Six quantum particles joined as a network of 9 bonds: bounds from springs

Six distinguishable particles of mass 1, except that number 2 has mass 2, move in the three-dimensional continuum at zero total momentum. They are bonded along 12, 14, 15, 16, 23, 26, 34, 45, 46, and H = Σpᵢ²/2mᵢ + Σ_bonds v(r), with ħ = 1. Bound the ground-state energy E for v = −1/r and v = r⁴.

Bounds are rounded outwards (lower ones down, upper ones up), and the constants in their formulas in the safe direction. Percentages come from the printed numbers.

If the kinetic energy is at least Σap², with each p conjugate to its bond, then E is at least the sum of the lowest levels e(a) of ap² + v. The naive split divides each particle's 1/2m equally among its bonds. Any springs kr²/2 on the bonds give a split that wastes nothing: if their ground state has ⟨r²⟩ = (3/2)D on a bond, then a = kD²/2 and p = Σₗ⟨rₗ·r⟩pₗ/⟨r²⟩ (optimized Hall–Post). In the tables D, a and e are rounded down in turn, and sums count each bond of a row. For k = 1 the normal modes' z = ω² solve 2z⁵ − 33z⁴ + 206z³ − 604z² + 830z − 427 = 0, and are 1.39, 2.10, 2.84, 4.86, 5.31, so Σω = ΣD ≈ 8.82.
bonds | naive a | D | a
12 | 1/8 + 1/12 = 5/24 | 0.84937 | 0.36071
14 | 1/8 + 1/8 = 1/4 | 0.91318 | 0.41694
15 | 1/8 + 1/4 = 3/8 | 1.06826 | 0.57058
16 | 1/8 + 1/6 = 7/24 | 0.96421 | 0.46485
23 | 1/12 + 1/4 = 1/3 | 0.98394 | 0.48406
26 | 1/12 + 1/6 = 1/4 | 0.88486 | 0.39148
34 | 1/4 + 1/8 = 3/8 | 1.10117 | 0.60628
45 | 1/8 + 1/4 = 3/8 | 1.06978 | 0.57221
46 | 1/8 + 1/6 = 7/24 | 0.98666 | 0.48674

For v = −1/r, scaling gives e(a) = −0.25/a. The best springs obey k ∝ 1/D^(3/2), solved by iteration (0.06 s) and rounded.
bond | naive e | e at k = 1 | tuned k | D | a | e
12 | −1.2000 | −0.6931 | 1 | 0.9130 | 0.4167 | −0.6000
14 | −1.0000 | −0.5997 | 0.75 | 1.1039 | 0.4569 | −0.5472
15 | −0.6667 | −0.4382 | 0.5 | 1.4529 | 0.5277 | −0.4738
16 | −0.8572 | −0.5379 | 0.77 | 1.0889 | 0.4564 | −0.5478
23 | −0.7500 | −0.5165 | 0.62 | 1.2525 | 0.4863 | −0.5141
26 | −1.0000 | −0.6387 | 0.93 | 0.9573 | 0.4261 | −0.5868
34 | −0.6667 | −0.4124 | 0.49 | 1.4758 | 0.5336 | −0.4686
45 | −0.6667 | −0.4370 | 0.48 | 1.4857 | 0.5297 | −0.4720
46 | −0.8572 | −0.5137 | 0.68 | 1.1831 | 0.4759 | −0.5254
Summing over bonds gives E ≥ −7.6645 (naive), −4.7872 (k = 1) and −4.7357 (tuned k). Parabolas α + 0.151 kr²/2 that touch v lie above it, so envelope theory gives Σα + (3/2)Σω ≤ −6.3088 + 10.8209 × √0.151, and E ≤ −2.1039. A Gaussian with variances sD has ⟨H⟩ ≤ 2.7053/s − 6.5941/√s, so E ≤ −4.0182 at s = 0.673. Write it as exp(−ρ²/4s). Any function of this hyperradius ρ sees at most −0.72142∇² − 24.236/ρ in 15 dimensions, the operator that reproduces those terms, so E ≤ −4.1541. A sum of 50 Gaussians reaches −4.3980 (11 s).
Thus −4.7357 ≤ E ≤ −4.3980. Relative to the best upper bound, the three splits fall short by 74%, 8.8% and 7.7%, and the envelope misses by 52%. Tuning the springs closes 13% of the gap left at k = 1.

For v = r⁴, scaling gives e(a) ≥ 3.79967 a^(2/3). The best springs obey k ∝ D, solved by iteration (0.05 s) and rounded.
bond | naive e | e at k = 1 | tuned k | D | a | e
12 | 1.335 | 1.9253 | 0.82 | 0.91603 | 0.34403 | 1.8655
14 | 1.507 | 2.1206 | 0.86 | 0.96172 | 0.39770 | 2.0548
15 | 1.975 | 2.6139 | 0.98 | 1.09289 | 0.58526 | 2.6585
16 | 1.671 | 2.2801 | 0.91 | 1.02013 | 0.47350 | 2.3083
23 | 1.826 | 2.3424 | 0.91 | 1.02648 | 0.47941 | 2.3274
26 | 1.507 | 2.0333 | 0.85 | 0.94864 | 0.38246 | 2.0020
34 | 1.975 | 2.7218 | 1 | 1.12224 | 0.62971 | 2.7915
45 | 1.975 | 2.6188 | 0.97 | 1.09268 | 0.57906 | 2.6397
46 | 1.671 | 2.3511 | 0.92 | 1.03314 | 0.49099 | 2.3647
Summing over bonds gives E ≥ 15.442 (naive), 21.0073 (k = 1) and 21.0124 (tuned k). Parabolas α + 3.56 kr²/2 that touch v lie below it, so envelope theory gives Σα + (3/2)Σω ≥ −5.972 + 12.676 × √3.56, and E ≥ 17.945. A Gaussian with variances sD has ⟨H⟩ ≤ 3.1691/s + 142.11 s², so E ≤ 21.279 at s = 0.223. Functions of its hyperradius see at most −0.84510∇² + 0.55730 ρ⁴ in 15 dimensions, so E ≤ 21.197. A sum of 50 Gaussians reaches 21.101 (2.1 s).
Thus 21.0124 ≤ E ≤ 21.101. Relative to the best upper bound, the three splits fall short by 27%, 0.44% and 0.42%, and the envelope misses by 15%. Tuning the springs closes 5% of the gap left at k = 1.